Raising a lower bound a few operators at a time: one B–C σ bond and one C–H σ bond of vinylborane

Vinylborane (C₂H₅B, SMILES C=CB, with its heavy atoms numbered from the left). Bond lengths in Å: C2–B 1.54; C2–H6 1.09. We keep 4 electrons in 4 delocalized RHF/cc-pVDZ orbitals, named by their main parts, and freeze the other 18. Filled in the mean field: 1 = σ(C2–B) + σ(C2–H6), 2 = σ(C2–B) − σ(C2–H6). Empty: 3 = σ*(C2–H6) + σ*(C2–B), 4 = σ*(C2–H6) − σ*(C2–B).

Let a_p and b_p remove an up and a down electron from orbital p, and E_pq = a_p†a_q + b_p†b_q. Then H = Σ h_pq E_pq + ½ Σ (pq|rs) (E_pq E_rs − δ_qr E_ps) is defined by these rounded integrals, with h_pq = h_qp and (pq|rs) = (qp|rs) = (rs|pq). Any others are set to zero. That can drop small repulsion integrals. With that and the rounding, this H is only a model of the active space. Energies are in millihartree.
h11 = −2295, h22 = −2009, h33 = −1264, h44 = −1151, h12 = 8, h13 = −258, h14 = 39, h23 = −13, h24 = 176, h34 = −74
(11|11) = 599, (11|22) = 531, (11|33) = 537, (11|44) = 508, (22|22) = 531, (22|33) = 488, (22|44) = 513, (33|33) = 517, (33|44) = 484, (44|44) = 535
(12|12) = 140, (13|13) = 108, (14|14) = 44, (23|23) = 61, (24|24) = 109, (34|34) = 99
(11|12) = −5, (11|13) = 103, (11|14) = −17, (11|23) = 8, (11|24) = −50, (11|34) = 21, (22|12) = −3, (22|13) = 53, (22|14) = −19, (22|23) = 7, (22|24) = −58, (22|34) = 24, (33|12) = −17, (33|13) = 78, (33|14) = −18, (33|23) = 14, (33|24) = −30, (33|34) = 30, (44|12) = 8, (44|13) = 62, (44|14) = −16, (44|24) = −80, (44|34) = 14
(12|13) = 10, (12|14) = 19, (12|23) = −50, (12|24) = −16, (12|34) = −104, (13|14) = 2, (13|23) = −12, (13|24) = −77, (13|34) = −5, (14|23) = −44, (14|24) = 2, (14|34) = −29, (23|24) = 14, (23|34) = 53, (24|34) = 4

E₀ is the lowest energy of this finite-basis H for N↑ = 2 up and N↓ = 2 down electrons. Write u_p = a_p†a_p and d_p = b_p†b_p for the occupations. ⟨H⟩ is linear in the moments, the expectation values of normal-ordered products, which make up the reduced density matrices (RDMs). As H is real, we can take the state to be real, so that a product and its adjoint have the same moment. We also average every state over exchanging up and down, so that ⟨d1⟩ = ⟨u1⟩ and so on. Minimizing ⟨H⟩ over all values of the moments that meet a chosen set of necessary conditions is a semidefinite program, and gives a lower bound (the variational 2-RDM method, or bootstrap).

The N-representability conditions that we impose are:
- Sum rules: ⟨(N↑ − 2)X⟩ = ⟨(N↓ − 2)X⟩ = 0, where X is 1, a_p†a_q or b_p†b_q.
- Box bounds: a product of occupations has a moment between 0 and 1, and any other moment is within ±0.5.
- ⟨A†A⟩ ≥ 0 for each single operator A that is a product of one or two creators or annihilators.
- The square O†O has ⟨O†O⟩ ≥ 0 for every real combination O of the operators in a chosen basis, so that their moment matrix ⟨A†B⟩ is positive semidefinite. It has a block for each way of changing N↑ and N↓, up to exchanging them: a†a (with b†b and 1), a†b, aa, ba, a†a†, a†b†, a and a†. Complete blocks give the P (pair), Q (hole pair) and G (particle–hole) conditions.

This H is small enough to diagonalize, so we do that first. To make a trial state, we take the main kets of the exact lowest state, and optimize and round their amplitudes. This trial state, which we don't normalize, gives an upper bound. In its kets, pq creates the singlet pair a_p†b_q† + a_q†b_p†, and pp creates a_p†b_p†.
ψ = 500|11 22⟩ − 30|11 44⟩ − 27|22 33⟩ − 19|11 33⟩ − 14|12 34⟩ − 10|22 44⟩ + 6|13 24⟩ − 5|11 34⟩ − 4|12 33⟩ + 3|33 44⟩
Its energy is U ≈ −5659.570, and its correlation energy, counted from its first ket, is 26. The orbitals hold 1.99, 1.98, 0.01 and 0.01 electrons, each rounded separately. By the gap we mean U minus the lower bound, and by a gain or loss a rise or fall of the lower bound. We also solve with complete blocks beforehand, and use that bound and E₀ to judge our progress and decide when to stop.

We start with these operators in the basis:
Complete blocks: aa, ba
The bound is then −5987.

At each step we look for single operators or small groups that would rule out the current minimizer, and shortlist them, mainly by cheap estimates that use ψ. We try each candidate by solving again, and keep the one that raises the bound most per operator. Those that we show or work through are picked afterwards: the winner, and a sample that favours large gains and violations. Choices are made before rounding, and ties or very near ties are broken arbitrarily. Gains, losses and computed bounds follow from the rounded gaps, so a very small gain or loss shows as zero. Moments, matrix entries, weights and other diagnostics are each rounded from unrounded values, so they can disagree in the last digits, or show as zero when small. Numbers are computed in floating point unless they are called proved. Proved bounds are rounded outwards, and the windows between them come from the printed numbers, as do percentages. By the minimizer we mean the optimal moments, taken near their analytic centre if they aren't unique.

The dual solution is a certificate: it writes ⟨H⟩ as the bound plus nonnegative terms, such as weighted squares. A term's slack is its value in ψ, so the slacks add up to the gap and show where the bound, or ψ, falls short. In a tight certificate, an operator's square can therefore have a large weight only if the operator nearly annihilates ψ. A certificate's split into squares isn't unique, so squares that we quote in different places can come from different splits. In tables, O combines the new operators, and perhaps some already in the basis, so that its square has a negative average at the minimizer.

Step 1. The gap is 327. We try 22 candidates, and show 6.
Slack in each block or other part of the certificate, leaving out any that rounds to zero: box bounds 263, aa 11, ba 53.
Terms with most slack, taking at most one from each block: 267(0.5 + ⟨a1†b1†b2a2⟩) has 134; 256(0.5 + ⟨a1†b2†b1a2⟩) has 128.
The off-diagonal moments that lower the minimizer's energy most, relative to ψ, are ⟨a1†b1†b2a2⟩ = −0.5 (0.00 in ψ; coefficient 280 in ⟨H⟩, counting every term with this moment), ⟨a1†b2†b1a2⟩ = −0.5 (0.00 in ψ; coefficient 280 in ⟨H⟩) and ⟨d1a1†a3⟩ = −0.11 (0.00 in ψ; coefficient 412 in ⟨H⟩).
add | O | ⟨O†O⟩ | in ψ | gain
a1†a2, a2†a1, b1†b2 | b1†b2 + 0.7 a1†a2 + 0.7 a2†a1 | −1.4 | 0.02 | 259
a1†a2, b1†b2 | a1†a2 + b1†b2 | −1.0 | 0.02 | 127
a1†a2, b2†b1 | a1†a2 + b2†b1 | −1.0 | 0.02 | 131
a1†b1, a2†b2 | a1†b1 − a2†b2 | −1.0 | 0.01 | 123
a1†b2, a2†b1 | a1†b2 − a2†b1 | −1.0 | 0.02 | 129
a1†b1†, a2†b2† | a1†b1† + a2†b2† | −1.0 | 0.01 | 129
We keep a1†a2, a2†a1 and b1†b2. Since a2†a1 puts an electron into the nearly full σ(C2–B) − σ(C2–H6), it nearly annihilates ψ, and its square averages to only 0.0076 there. The new certificate has a2†a1 in the square of b1†b2 + 0.5 a2†a1 + 0.47 a1†a2, with weight 271, and its cross terms with a2†a1 supply 269 of the coefficient 280 of ⟨a1†b1†b2a2⟩ in ⟨H⟩.

If a square averages to −v at the minimizer, forcing it up to zero should raise the bound by about kv²/2, where k is its stiffness. A new operator often gains more than that, since it allows other squares too. One extra solve gives the stiffness of every square: 1/k = gᵀ(∇²Φ)⁻¹g, where g is the gradient of that average with respect to the independent moments, and Φ = −μ Σ log det is the interior-point solver's barrier, summed over the blocks and scalar inequalities, at the central path's point with μ = gap/200. These estimates can be a poor guide, so we leave them out at steps where box bounds account for much of the gap, and out of a step's table, or its set of worked examples, if that has an estimate far above the gap.

Step 2. The gap is 67.6. We try 36 candidates, and show 9.
Terms with most slack: the square of b3a1 + b1a3 − 0.68 b4a4 + 0.61 b3a2 + … with weight 105 has 22; the square of a4a3 + 0.2 a4a1 − 0.11 a2a1 + 0.11 a4a2 + … with weight 555 has 6.
(a) The minimizer has ⟨a1†b3†b2a2⟩ = 0.10 (0.00 in ψ; coefficient −200 in ⟨H⟩), ⟨u2⟩ = 0.97, ⟨u3⟩ = 0.03, ⟨u1d2⟩ = 0.97 and ⟨u2d3⟩ = 0.01. For O = a1†b2 + 0.9 a2†b3,
⟨O†O⟩ = [⟨u2⟩ − ⟨u1d2⟩] + 0.81[⟨u3⟩ − ⟨u2d3⟩] − 1.8⟨a1†b3†b2a2⟩ = 0.000 + 0.016 − 0.180 = −0.164, against 0.006 in ψ.
Adding a1†b2 and a2†b3 would give the enlarged matrix the lowest eigenvalue −0.10, whose eigenvector's square has stiffness 2000, which suggests a gain of 10. They gain 9.1.
(b) The minimizer has ⟨u1u2⟩ = 0.96 and ⟨u2u3⟩ = 0.00. For O = a1†a2 − 0.9 b2†b3,
⟨O†O⟩ = [⟨u2⟩ − ⟨u1u2⟩] + 0.81[⟨u3⟩ − ⟨u2u3⟩] − 1.8⟨a1†b3†b2a2⟩ = 0.010 + 0.024 − 0.180 = −0.146, against 0.008 in ψ.
Adding b2†b3 would give eigenvalue −0.13 and stiffness 2000, so we expect 17. It gains 15.2.
(c) The minimizer has ⟨d1a1†a2⟩ = 0.20 (0.00 in ψ; coefficient −20 in ⟨H⟩), ⟨d2a1†a2⟩ = −0.19 (0.00 in ψ; coefficient −12 in ⟨H⟩) and ⟨u1⟩ = 0.98. For O = a1†a2 − 0.7 d1 + 0.7 d2,
⟨O†O⟩ = [⟨u2⟩ − ⟨u1u2⟩] + 0.49⟨u1⟩ + 0.49⟨u2⟩ − 1.4⟨d1a1†a2⟩ + 1.4⟨d2a1†a2⟩ − 0.98⟨u1u2⟩ = 0.01 + 0.48 + 0.48 − 0.28 − 0.27 − 0.94 = −0.52, against 0.011 in ψ.
Adding d1 and d2 would give eigenvalue −0.37 and stiffness 7.7, so we expect 0.5. They gain 0.2, and separately they gain 0.2 and 0.2.
Gains from other candidates: a1†a4 → 0.2; a3†a2 → 2.6; b1†b4 → 1.4; b3†b2 → 4.6; a1†b3† and a2†b2† → 9.5; a2†b2† and a3†b1† → 9.5.
We keep b2†b3. Since b2†b3 takes an electron from the nearly empty orbital 3, it nearly annihilates ψ, and its square averages to only 0.0025 there. The new certificate has b2†b3 in the square of a1†a2 + 0.8 b1†b2 + 0.67 a2†a1 − 0.54 b2†b3, with weight 168, and its cross terms with b2†b3 supply −180 of the coefficient −200 of ⟨a1†b3†b2a2⟩ in ⟨H⟩.

Step 3. The gap is 52.4. We try 36 candidates, and show 10.
(a) The minimizer has ⟨d2a1†a2⟩ = −0.49 (0.00 in ψ; coefficient −12 in ⟨H⟩), ⟨u2⟩ = 0.98 and ⟨u1u2⟩ = 0.97. For O = a1†a2 + 0.4 d2,
⟨O†O⟩ = [⟨u2⟩ − ⟨u1u2⟩] + 0.16⟨u2⟩ + 0.8⟨d2a1†a2⟩ = 0.01 + 0.16 − 0.39 = −0.22, against 0.16 in ψ.
Adding d2 would give eigenvalue −0.35 and stiffness 32, so we expect 2.0. It gains 3.3.
(b) The minimizer has ⟨d1a1†a2⟩ = 0.49 (0.00 in ψ; coefficient −20 in ⟨H⟩), ⟨u1⟩ = 0.98, ⟨u1d1⟩ = 0.98 and ⟨u1d2⟩ = 0.98. For O = a1†b1 + a2†b1,
⟨O†O⟩ = [⟨u1⟩ − ⟨u1d1⟩] + [⟨u1⟩ − ⟨u1d2⟩] − 2⟨d1a1†a2⟩ = 0.00 + 0.00 − 0.98 = −0.98, against 0.01 in ψ.
Adding a1†b1 and a2†b1 would give eigenvalue −0.49 and stiffness 42, so we expect 5.0. They gain 3.3.
(c) For O = b1†b2 + 0.4 u2,
⟨O†O⟩ = [⟨u2⟩ − ⟨u1u2⟩] + 0.16⟨u2⟩ + 0.8⟨d2a1†a2⟩ = 0.01 + 0.16 − 0.39 = −0.22, against 0.16 in ψ.
Adding u2 would give eigenvalue −0.20 and stiffness 84, so we expect 1.7. It gains 3.3.
Gains from other candidates: a1†a3 → 2.9; a1†a4 → 1.7; d1 → 3.2; d1 and d2 → 3.3; b1†b3 → 2.8; b2†b4 → 1.6; a1†b2† and a2†b2† → 3.2.
We keep d2, which counts the down electrons in σ(C2–B) − σ(C2–H6). The new certificate has d2 in the square of a1†a2 + 0.97 b1†b2 + 0.84 a2†a1 + 0.017 d2 + …, with weight 144.

Step 4. The gap is 49.1. We try 34 candidates, and show 9.
Terms with most slack: the square of b3a3 + 0.41 b4a4 + 0.35 b3a1 + 0.35 b1a3 + … with weight 345 has 14; the square of a4a3 − 0.11 a2a1 + 0.06 a3a2 + … with weight 582 has 6.
Off the diagonal, the energy is lowered most by ⟨d1a1†a3⟩ = −0.07 (0.00 in ψ; coefficient 412 in ⟨H⟩), ⟨a1†b1†b3a3⟩ = −0.14 (−0.05 in ψ; coefficient 216 in ⟨H⟩) and ⟨a1†b2†b4a3⟩ = 0.09 (0.04 in ψ; coefficient −308 in ⟨H⟩).
The minimizer has ⟨d1a1†a3⟩ = −0.07 (0.00 in ψ; coefficient 412 in ⟨H⟩), ⟨d2a1†a3⟩ = 0.06 (0.00 in ψ; coefficient 212 in ⟨H⟩), ⟨u1⟩ = 0.98, ⟨u2⟩ = 0.98, ⟨u3⟩ = 0.02, ⟨u1u2⟩ = 0.97, ⟨u1u3⟩ = 0.01, ⟨u2a1†a3⟩ = −0.01 and ⟨a1†b1†b3a3⟩ = −0.14. For O = a1†a3 + 0.7 d1 − 0.7 d2 + 0.1 b3†b1,
⟨O†O⟩ = [⟨u3⟩ − ⟨u1u3⟩] + 0.49⟨u1⟩ + 0.49⟨u2⟩ + 0.01[⟨u1⟩ − ⟨u1u3⟩] + 1.4⟨d1a1†a3⟩ − 1.4⟨d2a1†a3⟩ + 0.2⟨a1†b1†b3a3⟩ − 0.98⟨u1u2⟩ − 0.14⟨u2a1†a3⟩ = 0.980 (diagonal) − 1.159 (cross terms) = −0.179, against 0.010 in ψ.
Adding a1†a3, d1 and b3†b1 would give eigenvalue −0.10 and stiffness 1400, so we expect 7.0. They gain 7.5, and separately they gain 0.6, 0.0 and 0.4.
Other candidates:
add | lowest eigenvector of the enlarged matrix | eigenvalue −v | eigenvector's square in ψ | k | kv²/2 | gain
u1 | 0.6 a1†a2 + 0.4 d2 − 0.4 u1 − 0.4 b2†b3 + … | −0.0028 | 0.0061 | 830 | <0.1 | 0.0
a1†a3, d1 | 0.7 a1†a3 + 0.5 d1 − 0.5 d2 + 0.2 b1†b2 + … | −0.087 | 0.0059 | 1400 | 5.3 | 6.2
a2†a3 | 0.8 b1†b2 + 0.4 a2†a1 − 0.3 a2†a3 − 0.2 a1†a2 + … | −0.0028 | 0.0074 | 6300 | <0.1 | 0.2
b1†b4 | 0.7 b1†b4 + 0.6 a2†a1 + 0.4 a1†a2 + 0.09 b1†b2 + … | −0.037 | 0.0052 | 1500 | 1.0 | 1.8
b2†b4 | 0.7 b2†b4 − 0.6 a1†a2 − 0.4 a2†a1 + 0.08 b2†b3 + … | −0.052 | 0.0064 | 1400 | 1.9 | 2.6
a1†b1, a1†b3 | 0.7 a1†b1 − 0.7 a1†b3 | −0.061 | 0.0031 | 2000 | 3.7 | 4.5
a1†b1†, a1†b3† | 0.7 a1†b3† + 0.7 a1†b1† | −0.063 | 0.0027 | 2100 | 4.2 | 5.3
a1†b1†, a3†b1† | 0.7 a3†b1† + 0.7 a1†b1† | −0.063 | 0.0027 | 2100 | 4.2 | 5.3
We keep a1†a3 and d1. To see why d2 and d1 go together, note that d2|11 22⟩ = d1|11 22⟩. So this ket of ψ is annihilated by d2 − d1. Its square averages to 0.013 in ψ, against 1.0 for d2 alone. The new certificate has d1 in the square of d1 − 0.98 d2 + 0.98 a1†a3 − 0.2 a1†a2 + …, with weight 42, and its cross terms with d1 supply 83 of the coefficient 412 of ⟨d1a1†a3⟩ in ⟨H⟩.

Step 5. The gap is 42.9. We try 33 candidates, and show 9.
(a) The minimizer has ⟨u1a2†a3⟩ = 0.026 (0.000 in ψ; coefficient −8 in ⟨H⟩) and ⟨a1†b1†b3a3⟩ = −0.12 (−0.05 in ψ; coefficient 216 in ⟨H⟩). For A = a1†a3, B = a1†a2 and C = b3†b1,
⟨A†A⟩ = ⟨u3⟩ − ⟨u1u3⟩ = 0.0132
⟨A†B⟩ = ⟨a2†a3⟩ − ⟨u1a2†a3⟩ = 0.0018, ⟨B†B⟩ = ⟨u2⟩ − ⟨u1u2⟩ = 0.006
⟨A†C⟩ = ⟨a1†b1†b3a3⟩ = −0.122, ⟨B†C⟩ = ⟨a1†b1†b3a2⟩ = −0.045, ⟨C†C⟩ = ⟨u1⟩ − ⟨u1u3⟩ = 0.98
So O = A + 0.5B + 0.15C has ⟨O†O⟩ = −0.0048, against 0.012 in ψ.
Adding b3†b1 would give eigenvalue −0.0085 and stiffness 29000, so we expect 1.0. It gains 1.3.
(b) The minimizer has ⟨a1†b2†b4a3⟩ = 0.11 (0.04 in ψ; coefficient −308 in ⟨H⟩) and ⟨a1†b1†b3a3⟩ = −0.12 (−0.05 in ψ; coefficient 216 in ⟨H⟩). For A = b1†b3, B = b2†b4, C = a3†a1 and D = a4†a2,
⟨A†A⟩ = ⟨u3⟩ − ⟨u1u3⟩ = 0.013
⟨A†B⟩ = −⟨a1†a4†a3a2⟩ = −0.001, ⟨B†B⟩ = ⟨u4⟩ − ⟨u2u4⟩ = 0.014
⟨A†C⟩ = ⟨a1†b1†b3a3⟩ = −0.12, ⟨B†C⟩ = ⟨a1†b2†b4a3⟩ = 0.11, ⟨C†C⟩ = ⟨u1⟩ − ⟨u1u3⟩ = 0.98
⟨A†D⟩ = ⟨a1†b2†b4a3⟩ = 0.11, ⟨B†D⟩ = ⟨a2†b2†b4a4⟩ = −0.11, ⟨C†D⟩ = −⟨a1†a4†a3a2⟩ = 0.00, ⟨D†D⟩ = ⟨u2⟩ − ⟨u2u4⟩ = 0.98
So O = A − B + 0.2C − 0.2D has ⟨O†O⟩ = −0.073, against 0.022 in ψ.
Adding a3†a1, a4†a2, b1†b3 and b2†b4 would give eigenvalue −0.10 and stiffness 1400, so we expect 7.0. They gain 16.7.
Gains from other candidates: a1†a4, a2†a4 and b2†b1 → 6.0; u2 → 0.2; b1†b4 → 2.0; b2†b4 → 2.9; b4†b1 → 0.1; b4†b2 → 2.7; a3†b3 and a4†b4 → 2.6.
We keep a3†a1, a4†a2, b1†b3 and b2†b4.

Step 6. The gap is 26.23. We try 29 candidates, and show 12.
Terms with most slack: the square of b4a3 + b3a4 + 0.64 b3a3 − 0.63 b4a1 + … with weight 159 has 6; the square of b2†b4 − 0.99 b1†b3 − 0.78 a1†a3 − 0.76 b1†b2 + … with weight 140 has 5.
(a) The minimizer has ⟨a1†b2†b1a4⟩ = −0.058 (0.00 in ψ; coefficient 76 in ⟨H⟩), ⟨u2⟩ = 0.99, ⟨u4⟩ = 0.01, ⟨u1u2⟩ = 0.97 and ⟨u1u4⟩ = 0.01. For O = a1†a4 + 0.9 b1†b2,
⟨O†O⟩ = [⟨u4⟩ − ⟨u1u4⟩] + 0.81[⟨u2⟩ − ⟨u1u2⟩] + 1.8⟨a1†b2†b1a4⟩ = 0.000 + 0.016 − 0.104 = −0.088, against 0.0060 in ψ.
Adding a1†a4 would give eigenvalue −0.052 and stiffness 1200, so we expect 1.6. It gains 1.91.
(b) For O = b1†b4 + 0.9 a1†a2,
⟨O†O⟩ = [⟨u4⟩ − ⟨u1u4⟩] + 0.81[⟨u2⟩ − ⟨u1u2⟩] + 1.8⟨a1†b2†b1a4⟩ = 0.000 + 0.016 − 0.104 = −0.088, against 0.0060 in ψ.
Adding b1†b4 would give eigenvalue −0.068 and stiffness 1500, so we expect 3.5. It gains 3.57.
Gains from other candidates: u1 → 0.74; a3†a2 → 1.48; a4†a3 → 1.74; b2†b1 → 0.96; b3†b4 → 2.95; b4†b1 → 0.37; b4†b2 → 1.97; a3†b3 and a4†b4 → 3.82; a1†b2† and a4†b1† → 1.57; a1†b4† and a2†b1† → 1.57.
We keep b1†b4.

Step 7. The gap is 22.66. We try 27 candidates, and show 13.
(a) The minimizer has ⟨a1†b2†b3a4⟩ = 0.09 (0.03 in ψ; coefficient −176 in ⟨H⟩) and ⟨a2†b2†b3a3⟩ = −0.07 (−0.04 in ψ; coefficient 122 in ⟨H⟩). For A = b1†b4, B = b2†b3, C = a3†a2 and D = a4†a1,
⟨A†A⟩ = ⟨u4⟩ − ⟨u1u4⟩ = 0.002
⟨A†B⟩ = −⟨a1†a3†a4a2⟩ = 0.000, ⟨B†B⟩ = ⟨u3⟩ − ⟨u2u3⟩ = 0.003
⟨A†C⟩ = ⟨a1†b2†b3a4⟩ = 0.086, ⟨B†C⟩ = ⟨a2†b2†b3a3⟩ = −0.073, ⟨C†C⟩ = ⟨u2⟩ − ⟨u2u3⟩ = 0.98
⟨A†D⟩ = ⟨a1†b1†b4a4⟩ = −0.06, ⟨B†D⟩ = ⟨a1†b2†b3a4⟩ = 0.09, ⟨C†D⟩ = −⟨a1†a3†a4a2⟩ = 0.00, ⟨D†D⟩ = ⟨u1⟩ − ⟨u1u4⟩ = 0.98
So O = A − B − 0.2C + 0.1D has ⟨O†O⟩ = −0.040, against 0.021 in ψ.
Adding a3†a2 and a4†a1 would give eigenvalue −0.022 and stiffness 20000, so we expect 4.8. They gain 7.03, and separately they gain 3.77 and 2.63.
(b) The minimizer has ⟨a1†b2†b3a4⟩ = 0.09 (0.03 in ψ; coefficient −176 in ⟨H⟩) and ⟨a2†b2†b3a3⟩ = −0.07 (−0.04 in ψ; coefficient 122 in ⟨H⟩). For A = b1†b4, B = b2†b3 and C = a3†a2,
⟨A†A⟩ = ⟨u4⟩ − ⟨u1u4⟩ = 0.002
⟨A†B⟩ = −⟨a1†a3†a4a2⟩ = 0.000, ⟨B†B⟩ = ⟨u3⟩ − ⟨u2u3⟩ = 0.003
⟨A†C⟩ = ⟨a1†b2†b3a4⟩ = 0.086, ⟨B†C⟩ = ⟨a2†b2†b3a3⟩ = −0.07, ⟨C†C⟩ = ⟨u2⟩ − ⟨u2u3⟩ = 0.98
So O = A − 0.8B − 0.1C has ⟨O†O⟩ = −0.015, against 0.0038 in ψ.
Adding a3†a2 would give eigenvalue −0.012 and stiffness 38000, so we expect 2.7. It gains 3.77.
Gains from other candidates: u1 → 1.71; u2 → 1.94; a2†a3 → 0.19; a2†a4 → 0.90; a3†a4 → 1.58; a4†a1 → 2.63; b2†b1 → 0.93; b3†b2 → 0.09; b3†b4 → 2.65; a3†b3 and a4†b4 → 4.19; a2†b2† and a4†b2† → 0.59.
We keep a3†a2.

Step 8. The gap is 18.89. We try 26 candidates, and show 6.
Slack by part: single operators 0.7, a†a 9.0, aa 3.0, ba 6.2.
Off the diagonal, the energy is lowered most by ⟨a1†b1†b3a3⟩ = −0.10 (−0.05 in ψ; coefficient 216 in ⟨H⟩), ⟨a1†a2†a4a3⟩ = 0.08 (0.01 in ψ; coefficient −132 in ⟨H⟩) and ⟨a2†b2†b4a4⟩ = −0.089 (−0.060 in ψ; coefficient 218 in ⟨H⟩).
add | eigenvector | −v | in ψ | k | kv²/2 | gain
u2 | 0.6 b2†b4 − 0.6 u2 + 0.4 d1 + 0.2 b1†b4 + … | −0.016 | 0.0024 | 5500 | 0.70 | 0.98
b3†b1 | 0.7 a1†a3 − 0.7 b2†b4 + 0.1 b3†b1 − 0.1 a4†a2 + … | −0.014 | 0.011 | 30000 | 2.9 | 4.50
b4†b2 | 0.9 b1†b3 + 0.4 a1†a3 − 0.1 b2†b4 − 0.08 b4†b2 + … | −0.0066 | 0.0064 | 180000 | 3.9 | 3.96
d4 | 0.4 d2 − 0.4 d1 − 0.4 a2†a1 + 0.2 d4 + … | −0.00072 | 0.0066 | 170000 | 0.04 | 0.12
a1†b2, a1†b4 | 0.8 a1†b2 − 0.6 a1†b4 | −0.015 | 0.0028 | 4600 | 0.52 | 0.66
a3†b3, a4†b4 | 0.7 a3†b3 + 0.7 a4†b4 | −0.0047 | 0.00028 | 200000 | 2.2 | 1.69
We keep b3†b1. Note that a1†a3|22 33⟩ = b3†b1|11 22⟩. These kets have amplitudes −27 and 500 in ψ, so they cancel in a1†a3 + 0.054 b3†b1. Its square averages to 0.0018 in ψ, against 0.0047 for a1†a3 alone. The new certificate has b3†b1 in the square of b2†b4 − 0.85 b1†b3 − 0.8 a1†a3 − 0.11 b3†b1 + …, with weight 310, and its cross terms with b3†b1 supply −66 of the coefficient −132 of ⟨a1†a2†a4a3⟩ in ⟨H⟩.

Step 9. The gap is 14.39. We try 25 candidates, and show 14.
Terms with most slack: the square of b1†b2 − 0.84 b2†b3 + 0.72 a1†a2 + 0.71 a2†a1 + … with weight 176 has 4.2; the square of b4a4 + 0.56 b3a3 + 0.13 b1a1 + 0.11 b2a2 + … with weight 391 has 2.5.
(a) The minimizer has ⟨u4d4⟩ = 0.012 (0.004 in ψ) and ⟨a3†b4†b3a4⟩ = 0.0053 (0.0023 in ψ; coefficient 198 in ⟨H⟩). For A = a4†b4 and B = a3†b3,
⟨A†A⟩ = ⟨u4⟩ − ⟨u4d4⟩ = 0
⟨A†B⟩ = −⟨a3†b4†b3a4⟩ = −0.0053, ⟨B†B⟩ = ⟨u3⟩ − ⟨u3d3⟩ = 0.002
So O = A + 0.8B has ⟨O†O⟩ = −0.0072, against 0.00056 in ψ.
Adding a3†b3 and a4†b4 would give eigenvalue −0.0043 and stiffness 130000, so we expect 1.2. They gain 1.07.
(b) The minimizer has ⟨a1†b2†b1a2⟩ = −0.006 (0.002 in ψ; coefficient 280 in ⟨H⟩) and ⟨u2⟩ = 0.988 (0.992 in ψ). For A = b1†b2, B = b3†b4 and C = a1†a2,
⟨A†A⟩ = ⟨u2⟩ − ⟨u1u2⟩ = 0.010
⟨A†B⟩ = ⟨a1†a4†a3a2⟩ = 0.0086, ⟨B†B⟩ = ⟨u4⟩ − ⟨u3u4⟩ = 0.010
⟨A†C⟩ = ⟨a1†b2†b1a2⟩ = −0.0058, ⟨B†C⟩ = ⟨a1†b4†b3a2⟩ = 0.0058, ⟨C†C⟩ = ⟨u2⟩ − ⟨u1u2⟩ = 0.010
So O = A − B + 0.9C has ⟨O†O⟩ = −0.010, against 0.0058 in ψ.
Adding b3†b4 would give eigenvalue −0.0059 and stiffness 160000, so we expect 2.8. It gains 2.78.
(c) The minimizer has ⟨a1†b1†b4a4⟩ = −0.08 (−0.02 in ψ; coefficient 88 in ⟨H⟩) and ⟨u1u4⟩ = 0.009 (0.005 in ψ). For A = b1†b4, B = a4†a1 and C = a3†a2,
⟨A†A⟩ = ⟨u4⟩ − ⟨u1u4⟩ = 0.0030
⟨A†B⟩ = ⟨a1†b1†b4a4⟩ = −0.076, ⟨B†B⟩ = ⟨u1⟩ − ⟨u1u4⟩ = 0.98
⟨A†C⟩ = ⟨a1†b2†b3a4⟩ = 0.049, ⟨B†C⟩ = −⟨a1†a3†a4a2⟩ = 0.00, ⟨C†C⟩ = ⟨u2⟩ − ⟨u2u3⟩ = 0.98
So O = A + 0.1B − 0.05C has ⟨O†O⟩ = −0.0049, against 0.0070 in ψ.
Adding a4†a1 would give eigenvalue −0.0082 and stiffness 62000, so we expect 2.1. It gains 3.82.
Gains from other candidates: the constant → 0.17; u1 → 0.75; u1, u2 and a2†a4 → 1.68; u2 → 0.80; a2†a4 → 1.12; u3 → 0.18; a3†a4 → 2.80; b4†b2 → 1.81; a1†b2, a1†b4 and a2†b1 → 0.67; a3†b4 and a4†b3 → 0.78; a1†b1†, a2†b2† and a4†b4† → 1.10.
We keep a4†a1. The new certificate has a4†a1 in the square of b2†b3 − 0.85 b1†b4 − 0.17 b1†b2 − 0.06 a4†a1 + …, with weight 529, and its cross terms with a4†a1 supply 51 of the coefficient 88 of ⟨a1†b1†b4a4⟩ in ⟨H⟩.

Step 10. The gap is 10.57. We try 25 candidates.
Off the diagonal, the energy is lowered most by ⟨a1†b1†b3a3⟩ = −0.088 (−0.054 in ψ; coefficient 216 in ⟨H⟩), ⟨a1†a2†a4a3⟩ = 0.045 (0.012 in ψ; coefficient −132 in ⟨H⟩) and ⟨a1†b2†b4a3⟩ = 0.051 (0.040 in ψ; coefficient −308 in ⟨H⟩).
As a check, we then solve for each operator not yet in block a†a, with these gains: the constant → 0.18; u1 → 0.53; a1†a4 → 0.55; u2 → 0.54; a2†a3 → 0.80; a2†a4 → 1.07; u3 → 0.22; a3†a4 → 3.21; a4†a3 → 1.37; u4 → 0.11; b2†b1 → 0.86; b3†b2 → 0.79; d3 → 0.18; b3†b4 → 3.71; b4†b1 → 0.90; b4†b2 → 1.74; b4†b3 → 1.06; d4 → 0.07.
The best of these is also the best of our candidates. We keep b3†b4. The new certificate has b3†b4 in the square of b3†b4 − 0.99 b1†b2 + 0.66 b2†b3 − 0.45 a2†a1 + …, with weight 310, and its cross terms with b3†b4 supply −278 of the coefficient −416 of ⟨a1†b3†b4a2⟩ in ⟨H⟩.

Step 11. The gap is 6.86. We try 22 candidates, and show 10.
Terms with most slack: the square of b2†b4 + 0.79 b3†b4 − 0.79 b1†b3 − 0.78 b1†b2 + … with weight 274 has 2.0; the square of b4a2 + b2a4 − 0.81 b4a4 + 0.56 b3a2 + … with weight 61 has 0.5.
(a) The minimizer has ⟨d1a2†a4⟩ = −0.0101 (0.000 in ψ; coefficient −200 in ⟨H⟩), ⟨u1⟩ = 0.991, ⟨u2⟩ = 0.989, ⟨u4⟩ = 0.010, ⟨u1d2⟩ = 0.9891, ⟨u2u4⟩ = 0.002 and ⟨a2†a4⟩ = 0.0007. For O = u1 − d2 + 0.9 b2†b4,
⟨O†O⟩ = ⟨u1⟩ + ⟨u2⟩ + 0.81[⟨u4⟩ − ⟨u2u4⟩] − 2⟨u1d2⟩ + 1.8⟨d1a2†a4⟩ − 1.8⟨a2†a4⟩ = 0.9910 + 0.9890 + 0.0065 − 1.9782 − 0.0182 − 0.0013 = −0.0112, against 0.013 in ψ.
Adding u1 would give eigenvalue −0.0094 and stiffness 5900, so we expect 0.26. It gains 0.46.
(b) The minimizer has ⟨a1†b1†b3a3⟩ = −0.070 (−0.054 in ψ; coefficient 216 in ⟨H⟩) and ⟨a1†a2†a4a3⟩ = 0.036 (0.012 in ψ; coefficient −132 in ⟨H⟩). For A = a1†a3, B = b3†b1, C = a4†a2 and D = b4†b2,
⟨A†A⟩ = ⟨u3⟩ − ⟨u1u3⟩ = 0.00693
⟨A†B⟩ = ⟨a1†b1†b3a3⟩ = −0.0698, ⟨B†B⟩ = ⟨u1⟩ − ⟨u1u3⟩ = 0.99
⟨A†C⟩ = ⟨a1†a2†a4a3⟩ = 0.036, ⟨B†C⟩ = ⟨a1†b4†b2a3⟩ = 0.00, ⟨C†C⟩ = ⟨u2⟩ − ⟨u2u4⟩ = 0.99
⟨A†D⟩ = ⟨a1†b2†b4a3⟩ = 0.043, ⟨B†D⟩ = −⟨a1†a4†a3a2⟩ = −0.01, ⟨C†D⟩ = ⟨a2†b4†b2a4⟩ = 0.00, ⟨D†D⟩ = ⟨u2⟩ − ⟨u2u4⟩ = 0.99
So O = A + 0.07B − 0.04C − 0.04D has ⟨O†O⟩ = −0.0011, against 0.0011 in ψ.
Adding b4†b2 would give eigenvalue −0.0031 and stiffness 350000, so we expect 1.7. It gains 1.31.
Gains from other candidates: u2 → 0.47; a2†a3 → 0.70; a2†a4 → 1.03; a3†a4 → 1.20; a1†b2 and a1†b4 → 0.20; a1†b2 and a3†b4 → 0.19; a2†b2†, a2†b4† and a4†b4† → 0.32; a2†b2† and a4†b4† → 0.21.
We keep b4†b2.

Step 12. The gap is 5.55. We try 22 candidates.
Slack by part: single operators 0.3, a†a 3.2, aa 0.2, ba 1.9.
Off the diagonal, the energy is lowered most by ⟨a1†b1†b3a3⟩ = −0.074 (−0.054 in ψ; coefficient 216 in ⟨H⟩), ⟨a2†b2†b4a4⟩ = −0.078 (−0.060 in ψ; coefficient 218 in ⟨H⟩), ⟨a1†b1†b2a2⟩ = −0.003 (0.003 in ψ; coefficient 280 in ⟨H⟩) and ⟨u2a1†a3⟩ = −0.004 (0.000 in ψ; coefficient 412 in ⟨H⟩).
As a check, we then solve for each operator not yet in block a†a, with these gains: the constant → 0.13; u1 → 0.37; a1†a4 → 0.10; u2 → 0.32; a2†a3 → 0.55; a2†a4 → 0.41; u3 → 0.13; a3†a4 → 0.74; a4†a3 → 0.23; u4 → 0.11; b2†b1 → 0.13; b3†b2 → 0.20; d3 → 0.06; b4†b1 → 0.26; b4†b3 → 0.32; d4 → 0.07.
The best of these is also the best of our candidates. We keep a3†a4. The new certificate has a3†a4 in the square of b1†b2 − 0.8 b3†b4 − 0.78 b2†b3 − 0.52 a3†a4 + …, with weight 265, and its cross terms with a3†a4 supply −275 of the coefficient −416 of ⟨a1†b4†b3a2⟩ in ⟨H⟩.

Steps 13 and 14, showing only what we keep:
step | gap | add | O | ⟨O†O⟩ | in ψ | gain
13 | 4.81 | a2†a4 | a2†a4 + 0.5 d1 − 0.5 d2 + 0.3 a1†a3 + 0.1 b4†b2 | −0.0033 | 0.0068 | 0.43
14 | 4.38 | a2†a3 | a2†a3 + 0.6 b2†b3 + 0.5 d1 − 0.5 d2 | −0.0085 | 0.0060 | 0.37

With 20 operators added, the bound is −5663.58 and the gap is 4.01. We stop here to keep the program small.

To judge what completing one block would gain, we can add up kv²/2 over the negative eigenvectors that it would have at the last minimizer:
block | lowest eigenvalue | Σ kv²/2 | gain
a†a | −0.0055 | 0.32 | 1.34
a†b | −0.0068 | 0.72 | 1.71
a†a† | 0 | 0 | 0.00
a†b† | −0.010 | 0.41 | 1.02
Completing every block, which gives all of P, Q and G, would leave a gap of 0.713. Adding the T1 and T2 conditions as well, ⟨O†O + OO†⟩ ≥ 0 for every cubic O, would leave 0.044.

To see which of the first 13 choices still matter, we take each out of the final basis in turn:
operators | gain when added | loss if removed now
a1†a2, a2†a1, b1†b2 | 259 | 307
b2†b3 | 15.2 | 14.52
d2 | 3.3 | 9.90
a1†a3, d1 | 6.2 | 11.93
a3†a1, a4†a2, b1†b3, b2†b4 | 16.7 | 10.63
b1†b4 | 3.57 | 7.70
a3†a2 | 3.77 | 6.97
b3†b1 | 4.50 | 0.88
a4†a1 | 3.82 | 4.65
b3†b4 | 3.71 | 1.51
b4†b2 | 1.31 | 0.67
a3†a4 | 0.74 | 0.70
a2†a4 | 0.43 | 0.42

Call an orbital full if it holds over 1.5 electrons in ψ, empty if under 0.5, and otherwise half-full. This is what the bound loses when a whole class of operators is taken out of the basis, leaving aside the constant and any linear operators:
takes electrons from | puts them into | operators | loss
full | full | 5 | 312
empty | full | 7 | 56.6
full | empty | 6 | 30.1
empty | empty | 2 | 3.80
full, full | – | 5 | 5.34
empty, full | – | 12 | 272.8
empty, empty | – | 5 | 312

A cheaper search takes the candidate with the highest score per operator at each step, without trying the others. Let −v be the lowest eigenvalue that the candidate's block would have at the minimizer, and s the average in ψ of that eigenvector's square. From the same start, each score picks up to 13 operators, and stops sooner if it finds no candidate that fits. These are its picks, and the gap after each:
By the violation v: a1†b1† and a2†b2† → 198.2; a1†b2† and a2†b1† → 71.4; a2†b3† → 57.5; a3†b1† → 48.4; a1†b4† → 45.9; a2†b4† → 43.8; a3†b3† → 38.8; a4†b3† → 34.3; a3†b4† → 31.8; a4†b4† → 29.65.
By the relative violation v/(v + s): a1†b2† and a2†b1† → 203.0; a2†b2† → 202.9; a1†b1† → 71.4; a1†b3† → 57.2; a3†b2† → 48.4; a2†b4† → 46.3; a4†b1† → 43.9; a3†b3† → 38.8; a4†b3† → 34.6; a4†b4† → 32.0; a3†b4† → 29.65.
By their product v²/(v + s): a1†b1† and a2†b2† → 198.2; a1†b2† and a2†b1† → 71.4; a2†b3† → 57.5; a3†b1† → 48.4; a1†b4† → 45.9; a2†b4† → 43.8; a3†b3† → 38.8; a3†b4† and a4†b3† → 31.8; a4†b4† → 29.65.
The search above left 18.89 after 13 operators.

The sum-of-squares certificate for the conditions that we chose, rounded to rational numbers and verified in exact arithmetic, proves E₀ ≥ −5663.58. These are some of its main squares:
weight | operator | slack
834 | b2†b4 − 0.73 b1†b3 − 0.13 a1†a3 + 0.12 a2†a4 + … | 0.24
694 | b2†b3 − 0.79 b1†b4 + 0.17 a3†a4 + 0.16 b3†b4 + … | 0.40
518 | a1†a3 + 0.1 d1 − 0.09 d2 + 0.08 a2†a4 + … | 0.58
360 | a3a2 − 0.9 a4a1 + 0.08 a4a3 − 0.06 a3a1 + … | 0.20
274 | b1†b2 − 0.93 b3†b4 + 0.45 a1†a2 + 0.45 a2†a1 + … | 1.11
215 | b4a4 + 0.46 b3a3 − 0.13 b4a2 − 0.13 b2a4 + … | 0.21

With the trial state, we have proved −5663.58 ≤ E₀ ≤ −5659.57, a window of 4.01, or 15% of ψ's correlation energy. Our earlier diagonalization gave E₀ ≈ −5659.61, so the lower bound is off by 3.97 and the upper by 0.04.